Ising star of four spins with a staggered mode

With Pauli matrices X, Y, Z, and no cut-off on the quanta, whose energy is the unit,
H = h + a†a + gV(a + a†), g = 0.4,
h = 0.5(X₁ + X₂ + X₃ + X₄) + Z₁Z₂ + Z₁Z₃ + Z₁Z₄,
V = Z₁ − Z₂ − Z₃ − Z₄.
Enclose the lowest energy E.

Bounds are rounded outwards (lower ones down, upper ones up). Gaps come from the printed numbers.

h has the lowest level −3.449. With |A|² = A†A, dropping |a + gV|² leaves h − 0.16V² ≥ −5.793, where
V² = 4 − 2(Z₁Z₂ + Z₁Z₃ + Z₁Z₄ − Z₂Z₃ − Z₂Z₄ − Z₃Z₄).
The bound ignores the commutators
C = [h, V] = −i(Y₁ − Y₂ − Y₃ − Y₄),
D = [V, C] = −2(X₁ + X₂ + X₃ + X₄),
C†C = 4 − 2(Y₁Y₂ + Y₁Y₃ + Y₁Y₄ − Y₂Y₃ − Y₂Y₄ − Y₃Y₄).

Eigenstates have ⟨[H, Va]⟩ = ⟨(C − V)a − gV²⟩ = 0. Adding cg times this and its adjoint turns the square into |a + g(1 − c)V − gcC|², and leaves h − g²[(1 + c²)V² − c(1 − c)D + c²C†C]. Its lowest level, a lower bound on E for any c, is at least −5.789 at c = 0.02, −5.787 at 0.03, −5.786 at 0.05, −5.796 at 0.1 and −5.824 at 0.15 (near the best of eleven values tried, 10 ms in all). For c = 0.05 the operator is
h − 0.1604V² + 0.0076D − 0.0004C†C = −0.6432 + 0.4848(X₁ + X₂ + X₃ + X₄) + 0.0008(Y₁Y₂ + Y₁Y₃ + Y₁Y₄ − Y₂Y₃ − Y₂Y₄ − Y₃Y₄) + 1.3208(Z₁Z₂ + Z₁Z₃ + Z₁Z₄) − 0.3208(Z₂Z₃ + Z₂Z₄ + Z₃Z₄).

The adiabatic bound works with the coordinate q = (a + a†)/2 instead. The zero-point energy of an oscillator of frequency κ gives a†a ≥ (1 − κ²)q² − (1 − κ)/2, and what is left can be minimized at each q. The lowest level of h + 0.8qV is concave in q, so it lies above its chords, and its slope is at most 3.2 in size. At q = 0, ±0.25, …, ±2 it is at least −3.45, −4.146, −4.9, −5.666, −6.439, −7.217, −7.999, −8.784, −9.571. With κ = 0.1 the worst piece is −3.289 − 3.14q + 0.99q² − 0.45, at q ≈ 1.586, so E ≥ −6.229. A finer and wider grid gives −6.229 at κ = 0.1, and a coherent state at q = 1.5625 gives E ≤ −5.753.

Ritz gives −4.491 with 1 quantum, −5.049 with 2, −5.561 with 4 and −5.7533 with 8. From below, E ≥ x if every 16×16 pivot Fₙ = h + n − x − (n + 1)g²VFₙ₊₁⁻¹V is positive, where a completed square shows Fₙ ≥ n/2 for large n. With that and Ritz at 27 quanta, E is in [−5.7582129, −5.7582128] (60 ms). Relative to the shift from h's level (≈ 2.31) the gaps are 1.5% (square), 1.2% (commutator) and 20% (adiabatic).

uncertified means | h | V² | D | C†C
lowest level at c = 0 | −3.35 | 15.30 | 1.94 | 3.25
at c = 0.05 | −3.34 | 15.35 | 1.87 | 3.30
Ritz state, with ⟨a†a⟩ ≈ 2.5 | −3.30 | 15.49 | 1.59 | 3.95

As g varies, with the lower bounds on the left:
g | square | commutator (c) | adiabatic (κ) | E | coherent state
0.1 | −3.586 | −3.584 (0.1) | −3.816 (0.65) | [−3.575, −3.574] | −3.542
0.2 | −4.006 | −4.002 (0.1) | −4.364 (0.35) | [−3.976, −3.975] | −3.958
0.3 | −4.736 | −4.730 (0.05) | −5.147 (0.15) | [−4.699, −4.698] | −4.690
0.4 | −5.793 | −5.786 (0.05) | −6.229 (0.1) | [−5.759, −5.758] | −5.753
0.6 | −8.907 | −8.901 (0.03) | −9.368 (0.05) | [−8.881, −8.880] | −8.877
0.8 | −13.337 | −13.333 (0.02) | −13.817 (0) | [−13.318, −13.317] | −13.313